Testing second-order perturbation theory for a linear rotor in an axial field

(a) A linear rotor has H = L² + V with V = cos θ − 6 cos²θ, in units of its rotational constant. E₀ is its lowest energy with L_z = 1. Let C be the energy through second order in P = V. First order is too high and the second-order term is negative, which suggests E₀ ≥ C. Prove or refute this.
(b) As in (a), with V = 4 cos θ − 6 cos²θ.

Bounds are rounded outwards (lower ones down, upper ones up), and in the proof C is rounded towards E₀. Gaps and percentages come from the rounded numbers as printed.

(a) Writing ψ = f(θ) sin θ e^(iϕ) turns H into −∇² + V on f, where ∇²f = f″ + 3f′ cot θ, with weight sin³θ, and V gains the constant 2. With c = cos θ ∈ [−1, 1] and the constant 2 included, V = −6c² + c + 2.

Without P = c − 6c² the state is φ = 1, at energy 2. Averaging over the normalized measure, ⟨cⁿ⁺²⟩/⟨cⁿ⟩ = (n + 1)/(n + 5) and odd moments vanish, so ⟨c²⟩ = 1/5 and ⟨c⁴⟩ = 3/35. Then the first order is ⟨−6c² + c⟩ = −6/5. The correction gφ solves −∇²g = 6c² − c − 6/5, and matching powers gives g = 3c²/5 − c/4. The second order is
  ⟨g(P + 6/5)⟩ = ⟨−18c⁴/5 + 21c³/10 + 47c²/100 − 3c/10⟩ = −54/175 + 47/500 = −751/3500
so C = 2 − 6/5 − 751/3500 = 2049/3500 > 0.585.

Take f = 1 − c/2 + c², so that f′ = (1/2 − 2c) sin θ. Averaging over the normalized measure, ⟨cⁿ⁺²⟩/⟨cⁿ⟩ = (n + 1)/(n + 5) and odd moments vanish, so ⟨c²⟩ = 1/5, ⟨c⁴⟩ = 3/35 and ⟨c⁶⟩ = 1/21. Then
  norm = ⟨c⁴ − c³ + 9c²/4 − c + 1⟩ = 3/35 + 9/20 + 1 = 43/28
  kinetic = ⟨−4c⁴ + 2c³ + 15c²/4 − 2c + 1/4⟩ = −12/35 + 3/4 + 1/4 = 23/35
  potential = ⟨−6c⁶ + 7c⁵ − 25c⁴/2 + 25c³/4 − 5c²/2 − c + 2⟩ = −2/7 − 15/14 − 1/2 + 2 = 1/7
and E₀ ≤ (23/35 + 1/7)/(43/28) = 112/215 < 0.521. That is less than C, so the claim is false.

A valid lower bound. For real W(θ), integrating ‖f′ + Wf‖² by parts gives H = A†A + U, with A = d/dθ + W and U = V + div W − W², where div W = W′ + 3W cot θ. As A†A ≥ 0, E₀ ≥ inf U, and a number lies under U if the difference can be written with no negative term. With W = (kc² + bc + a) sin θ, U = k²c⁶ + 2bkc⁵ + (2ak + b² − k²)c⁴ + (2ab − 2bk + 6k)c³ + (a² − 2ak − b² + 5b − 6)c² + (−2ab + 4a − 2k + 1)c − a² − b + 2, and inf U is largest near a = −0.366, b = 1.32 and k = 0.275. For W = (c²/4 + 21c/16 − 3/8) sin θ,
  div W = 3c³/2 + 105c²/16 − 2c − 21/16 and W² = −c⁶/16 − 21c⁵/32 − 377c⁴/256 + 105c³/64 + 357c²/256 − 63c/64 + 9/64
  U = c⁶/16 + 21c⁵/32 + 377c⁴/256 − 9c³/64 − 213c²/256 − c/64 + 35/64
  U − 17/40 = (c − 1/2)²[(c + 7/12)²[(c + 1)(c/16 + 7/12) + 157/192] + (c/864 + 19/6912)] + 41/20480 ≥ 0
so E₀ ≥ 17/40 = 0.425.

So 0.425 ≤ E₀ ≤ 0.521, a gap of 1.3% of the height above the bottom of the well (7.51). Numerically (uncertified) E₀ ≈ 0.5090. On the same scale the lower bound misses it by 1.1%, and the upper by 0.16%. C ≈ 0.5854 lies above the numerical E₀ by 1.0% of that scale.

(b) With c = cos θ ∈ [−1, 1] and the constant 2 included, V = −6c² + 4c + 2.

Without P = 4c − 6c² the state is φ = 1, at energy 2. Averaging over the normalized measure, ⟨cⁿ⁺²⟩/⟨cⁿ⟩ = (n + 1)/(n + 5) and odd moments vanish, so ⟨c²⟩ = 1/5 and ⟨c⁴⟩ = 3/35. Then the first order is ⟨−6c² + 4c⟩ = −6/5. The correction gφ solves −∇²g = 6c² − 4c − 6/5, and matching powers gives g = 3c²/5 − c. The second order is
  ⟨g(P + 6/5)⟩ = ⟨−18c⁴/5 + 42c³/5 − 82c²/25 − 6c/5⟩ = −54/175 − 82/125 = −844/875
so C = 2 − 6/5 − 844/875 = −144/875 > −0.17.

Take f = 1 − 2c + 2c², so that f′ = (2 − 4c) sin θ. Averaging over the normalized measure, ⟨cⁿ⁺²⟩/⟨cⁿ⟩ = (n + 1)/(n + 5) and odd moments vanish, so ⟨c²⟩ = 1/5, ⟨c⁴⟩ = 3/35 and ⟨c⁶⟩ = 1/21. Then
  norm = ⟨4c⁴ − 8c³ + 8c² − 4c + 1⟩ = 12/35 + 8/5 + 1 = 103/35
  kinetic = ⟨−16c⁴ + 16c³ + 12c² − 16c + 4⟩ = −48/35 + 12/5 + 4 = 176/35
  potential = ⟨−24c⁶ + 64c⁵ − 72c⁴ + 40c³ − 6c² − 4c + 2⟩ = −8/7 − 216/35 − 6/5 + 2 = −228/35
and E₀ ≤ (176/35 − 228/35)/(103/35) = −52/103 < −0.50. That is less than C, so the claim is false.

A valid lower bound. With W = (bc + a) sin θ, U = b²c⁴ + 2abc³ + (a² − b² + 5b − 6)c² + (−2ab + 4a + 4)c − a² − b + 2, and inf U is largest near a = −1.11 and b = 0.882. For W = (9c/10 − 11/10) sin θ,
  div W = 9c²/2 − 22c/5 − 9/10 and W² = −81c⁴/100 + 99c³/50 − 2c²/5 − 99c/50 + 121/100
  U = 81c⁴/100 − 99c³/50 − 11c²/10 + 79c/50 − 11/100
  U + 19/20 = (c + 3/5)²[(1 − c)(1071/500 − 81c/100) + 11/1250] + (193c/3125 + 4107/62500) ≥ 0
so E₀ ≥ −19/20 = −0.95.

So −0.95 ≤ E₀ ≤ −0.50, a gap of 4.8% of the height above the bottom of the well (9.39). Numerically (uncertified) E₀ ≈ −0.608. On the same scale the lower bound misses it by 3.6%, and the upper by 1.2%. C ≈ −0.165 lies above the numerical E₀ by 4.7% of that scale.